Certified correlations of the spin-(1, ½, ½, ½, 1) Heisenberg chain of linked pentagons

Each cell n ∈ ℤ has spins aₙ, bₙ, cₙ, dₙ and fₙ of lengths 1, ½, ½, ½ and 1 (ħ = 1), and

H = Σₙ [aₙ·bₙ + bₙ·dₙ + dₙ·fₙ + aₙ·cₙ + cₙ·fₙ + 1.5 fₙ·aₙ₊₁].

Bound the mean of O = cₙ·aₙ₊₁, averaged over n, in every ground state, and then other correlations.

Bounds, including those on probabilities, are rounded outwards (lower ones down, upper ones up). Widths and probabilities come from the printed bounds.

The spectrum of O runs from −1 to 0.5. A matrix-product state of bond dimension χ = 48 has energy at most U = −4.9558 per cell. A ground state of H is a trial state for H + tΣₙO, so if that operator's energy is at least L(t), then t⟨O⟩ ≥ L(t) − U.

For t = 0.5, that operator is the sum of the translates of

K = a₂·b₂ + b₂·d₂ + d₂·f₂ + a₂·c₂ + c₂·f₂ + 0.9 f₁·a₂ + 0.6 f₂·a₃ + 0.5 c₂·a₃.

The lowest sectors of K begin at −5.0114 for total spin ½, −4.820 for 3/2 and −3.553 for 5/2. So ⟨O⟩ ≥ (−5.012 + 4.9558)/0.5 ≥ −0.113.

Averaged over translations, any state's density matrix on the consecutive sites c₁, d₁, f₁, a₂, b₂, c₂, d₂, f₂, a₃ (written c₁…a₃) has equal marginals on its first and last four spins. Minimizing the energy over all such matrices, at round values of t picked with hindsight from the optimization below, gives:

t | L(t) | ⟨O⟩
−10 | −9.908 | ≤ 0.496
−5 | −7.424 | ≤ 0.494
−2 | −5.956 | ≤ 0.501
0.2 | −4.9865 | ≥ −0.154
0.5 | −4.915 | ≥ 0.081
1 | −4.951 | ≥ 0.004

With t optimized for each side, and shown rounded, the interval closes as follows. Each row rests on separate certificates, which are not printed. At infinite t, H drops out, which leaves a bound on O alone, such as an end of its spectrum. Widths are fractions of the operator's spectral range.

best cluster tried of each length, by L(0) | L(0) | best t (lower, upper) | ⟨O⟩ | width | time
a₁…a₂ | −5.599 | 1.41, −∞ | −0.556 to 0.5 | 70% | 0.6 s
f₁…a₃ | −5.114 | 0.55, −11 | −0.105 to 0.499 | 40% | 0.6 s
a₁…c₂ | −5.088 | 0.763, −51 | 0.135 to 0.5 | 24% | 0.7 s
c₁…a₃ | −5.057 | 0.5841, −4.6 | 0.088 to 0.494 | 27% | 3 s

Without any U, c₁…a₃ allows −1 to 0.5; with U = −3.359 (χ = 1), −0.994 to 0.5; with U = −4.663 (χ = 2), −0.277 to 0.5; with U = −4.838 (χ = 4), −0.081 to 0.5; with U = −4.938 (χ = 8), 0.058 to 0.497. Taking the best of all these bounds on each side gives 0.135 ≤ ⟨O⟩ ≤ 0.494.

The same method bounds other means. The last two columns, from the density matrix that gives L(0) and from the trial state, are uncertified.

operator | spectral range | proved on c₁…a₃ | width | at L(0) | trial state
aₙ·bₙ | 1.5 | −0.941 to −0.152 | 53% | −0.635 | −0.783
bₙ·dₙ | 1 | −0.680 to 0.129 | 81% | −0.299 | −0.097
aₙ·cₙ | 1.5 | −0.833 to −0.319 | 34% | −0.583 | −0.539
fₙ·aₙ₊₁ | 3 | −1.771 to −1.250 | 17% | −1.551 | −1.476
bₙ·cₙ | 1 | −0.116 to 0.236 | 35% | 0.101 | 0.154
(fₙ·aₙ₊₁)² | 3 | 2.203 to 3.353 | 38% | 2.825 | 2.626
dₙ·aₙ₊₁ | 1.5 | 0.094 to 0.5 | 27% | 0.415 | 0.467
aₙ·dₙ | 1.5 | −0.312 to 0.368 | 45% | 0.089 | −0.006
cₙ·aₙ₊₁ | 1.5 | 0.088 to 0.494 | 27% | 0.380 | 0.361

These averages over n have consequences. The spins aₙ and bₙ add up to ½ with mean probability 43.4 to 96.1%. The spins aₙ and cₙ add up to ½ with mean probability 54.6 to 88.9%. The spins fₙ and aₙ₊₁ are entangled for at least some n, as −1.25 < −1, the limit for separable states. The signs of ⟨bₙ·dₙ⟩, ⟨bₙ·cₙ⟩ and ⟨aₙ·dₙ⟩ stay open.